A sum of squares for the XY model on an infinite two-leg ladder

Each site has a spin ½ with Pauli matrices X, Y, Z, and a string is a product of these. H is the sum of h over all shifts of the site numbers by multiples of 2. Enclose the ground-state energy per cell, e₀, for
  (a) h = −X₁X₂ + 2X₁X₃ + 2X₂X₄ − 2Y₁Y₂ − 2Y₁Y₃ − 2Y₂Y₄
  (b) h = −2X₁X₂ + 3X₁X₃ + 3X₂X₄ + 3Y₁Y₂ − Y₁Y₃ − Y₂Y₄

Bounds are rounded outwards (lower ones down, upper ones up). Unless stated otherwise, percentages come from the rounded numbers as printed.

(a) Giving each term its own lowest eigenvalue, e₀ ≥ −11. The aim is to write the energy as a constant plus squares A†A, whose means cannot be negative. H is unchanged by shifts. Average the ground state over them, and write ≃ between operators that then have equal means. In A†A, two strings with real coefficients leave a cross term only if they commute, and a relative factor i reverses that. Take
  A₁ = 6 − 3Y₁Y₃ − X₃X₄ + 3X₃X₅ − 2Y₂Y₃
    A₁² = 59 − 36Y₁Y₃ − 12X₃X₄ + 36X₃X₅ − 24Y₂Y₃ + 12Y₁Y₂ − 6X₄X₅ ≃ 59 − 36Y₁Y₃ − 12X₁X₂ + 36X₁X₃ − 24Y₂Y₃ + 12Y₁Y₂ − 6X₂X₃
  A₂ = 5 + 2X₁X₃ − 2Y₃Y₄ − 2Y₃Y₅ + X₂X₃
    A₂² = 38 + 20X₁X₃ − 20Y₃Y₄ − 20Y₃Y₅ + 10X₂X₃ + 4X₁X₂ + 8Y₄Y₅ ≃ 38 + 20X₁X₃ − 20Y₁Y₂ − 20Y₁Y₃ + 10X₂X₃ + 4X₁X₂ + 8Y₂Y₃
  A₃ = 2X₂ − X₃ + 4X₄ − iY₃Z₄ − 2iZ₄Y₆
    A₃†A₃ = 26 − 4X₂X₃ + 16X₂X₄ − 8X₃X₄ − 2Z₃Z₄ − 8Y₃Y₄ − 16Y₄Y₆ + 4Y₃Y₆ ≃ 26 − 4X₂X₃ + 16X₂X₄ − 8X₁X₂ − 2Z₁Z₂ − 8Y₁Y₂ − 16Y₂Y₄ + 4Y₁Y₄
  A₄ = 2Y₁ − 2Y₄ + iX₁Z₂
    A₄†A₄ = 9 − 8Y₁Y₄ + 4Z₁Z₂
Let W = A₁² + 3A₂² + 6A₃†A₃ + 3A₄†A₄, and compare it with the energy term by term:
operator | coefficient in W | in 48h
X₁X₂ | −12 + 3·4 + 6·(−8) = −48 | −48
X₁X₃ | 36 + 3·20 = 96 | 96
X₂X₄ | 6·16 = 96 | 96
Y₁Y₂ | 12 + 3·(−20) + 6·(−8) = −96 | −96
Y₁Y₃ | −36 + 3·(−20) = −96 | −96
Y₂Y₄ | 6·(−16) = −96 | −96
Y₂Y₃ | −24 + 3·8 = 0 | 0
X₂X₃ | −6 + 3·10 + 6·(−4) = 0 | 0
Z₁Z₂ | 6·(−2) + 3·4 = 0 | 0
Y₁Y₄ | 6·4 + 3·(−8) = 0 | 0
1 | 59 + 3·38 + 6·26 + 3·9 = 356 | 0
So 48h ≃ W − 356. As ⟨W⟩ ≥ 0, e₀ ≥ −89/12 ≥ −7.4167.

For an upper bound, take these blocks side by side (unnormalized, with Z = 1 on ↑), repeated every four sites:
  4|↑↑⟩ − 3i|↑↓⟩ − 3i|↓↑⟩ − 4|↓↓⟩ on sites 3 and 5, with ⟨X₃⟩ = ⟨X₅⟩ = 0, ⟨Y₃⟩ = ⟨Y₅⟩ = −24/25, ⟨X₃X₅⟩ = −7/25, ⟨Y₃Y₅⟩ = 1
  4|↑↑⟩ − 3i|↑↓⟩ − 3i|↓↑⟩ − 4|↓↓⟩ on sites 4 and 6, with ⟨X₄⟩ = ⟨X₆⟩ = 0, ⟨Y₄⟩ = ⟨Y₆⟩ = −24/25, ⟨X₄X₆⟩ = −7/25, ⟨Y₄Y₆⟩ = 1
A term's mean is the product of its parts' means in the blocks. The terms of h and of its shift by 2 give e₀ ≤ [−2·(−24/25)·(−24/25) − 2·(−24/25)·(−24/25) − 2·(−24/25)·(−24/25) + 2·(−7/25) + 2·(−7/25) − 2·(−24/25)·(−24/25) − 2 − 2]/2 = −6.2464.

Hence −7.4167 ≤ e₀ ≤ −6.2464, a gap of 19% of the trial energy's depth below the spectrum's mean (at 0). A ring of 12 sites gives −6.655 (uncertified). Of the unrounded lower bound's slack in that ring, in shares rounded to add up, the squares in turn hold 14%, 28%, 39%, 19%.

(b) Term by term, e₀ ≥ −13. Average as before. Take
  A₁ = 6 + 3X₁X₃ + 3Y₁Y₂ + 2X₂X₃
    A₁² = 58 + 36X₁X₃ + 36Y₁Y₂ + 24X₂X₃ + 12X₁X₂
  A₂ = Y₁Y₃ + 5X₃X₄ + 10Y₃Y₄ − 9iY₃Z₄X₆ − 3Y₂Y₃
    A₂†A₂ = 216 + 20Y₁Y₄ − 6Y₁Y₂ − 100Z₃Z₄ + 180X₄X₆ − 60Y₂Y₄ ≃ 216 + 20Y₁Y₄ − 6Y₁Y₂ − 100Z₁Z₂ + 180X₂X₄ − 60Y₂Y₄
  A₃ = 9X₃ − 4X₄ + 4X₅ − 2iY₁Z₃ − 2iY₃Z₄ + 3iZ₃Y₄
    A₃†A₃ = 130 − 84X₃X₄ + 72X₃X₅ − 36Y₁Y₃ + 60Z₃Z₄ + 70Y₃Y₄ − 32X₄X₅ − 12Y₁Y₄ ≃ 130 − 84X₁X₂ + 72X₁X₃ − 36Y₁Y₃ + 60Z₁Z₂ + 70Y₁Y₂ − 32X₂X₃ − 12Y₁Y₄
Let W = 5A₁² + 3A₂†A₂ + 5A₃†A₃:
operator | in W | in 180h
X₁X₂ | 5·12 + 5·(−84) = −360 | −360
X₁X₃ | 5·36 + 5·72 = 540 | 540
X₂X₄ | 3·180 = 540 | 540
Y₁Y₂ | 5·36 + 3·(−6) + 5·70 = 512 | 540
Y₁Y₃ | 5·(−36) = −180 | −180
Y₂Y₄ | 3·(−60) = −180 | −180
X₂X₃ | 5·24 + 5·(−32) = −40 | 0
Y₁Y₄ | 3·20 + 5·(−12) = 0 | 0
Z₁Z₂ | 3·(−100) + 5·60 = 0 | 0
1 | 5·58 + 3·216 + 5·130 = 1588 | 0
So 180h ≃ W − 1588 + 28Y₁Y₂ + 40X₂X₃. As ⟨W⟩ ≥ 0 and no string's mean exceeds 1 in size, e₀ ≥ (−1588 − 28 − 40)/180 = −46/5 = −9.2.

For an upper bound, take these blocks side by side, repeated every four sites:
  4|↑↑⟩ − 3|↑↓⟩ − 3|↓↑⟩ + 4|↓↓⟩ on sites 1 and 2, with ⟨X₁⟩ = ⟨X₂⟩ = −24/25, ⟨Y₁⟩ = ⟨Y₂⟩ = 0, ⟨X₁X₂⟩ = 1, ⟨Y₁Y₂⟩ = −7/25
  4|↑↑⟩ + 3|↑↓⟩ + 3|↓↑⟩ + 4|↓↓⟩ on sites 3 and 4, with ⟨X₃⟩ = ⟨X₄⟩ = 24/25, ⟨Y₃⟩ = ⟨Y₄⟩ = 0, ⟨X₃X₄⟩ = 1, ⟨Y₃Y₄⟩ = −7/25
The terms of h and of its shift by 2 give e₀ ≤ [−2 + 3·(−24/25)·(24/25) + 3·(−24/25)·(24/25) + 3·(−7/25) − 2 + 3·(24/25)·(−24/25) + 3·(24/25)·(−24/25) + 3·(−7/25)]/2 = −8.3696.

Hence −9.2 ≤ e₀ ≤ −8.3696, a gap of 9.9% of the trial energy's depth below the spectrum's mean (at 0). A ring of 12 sites gives −8.514. The squares hold 21%, 44%, 16%, and the leftover terms 19%.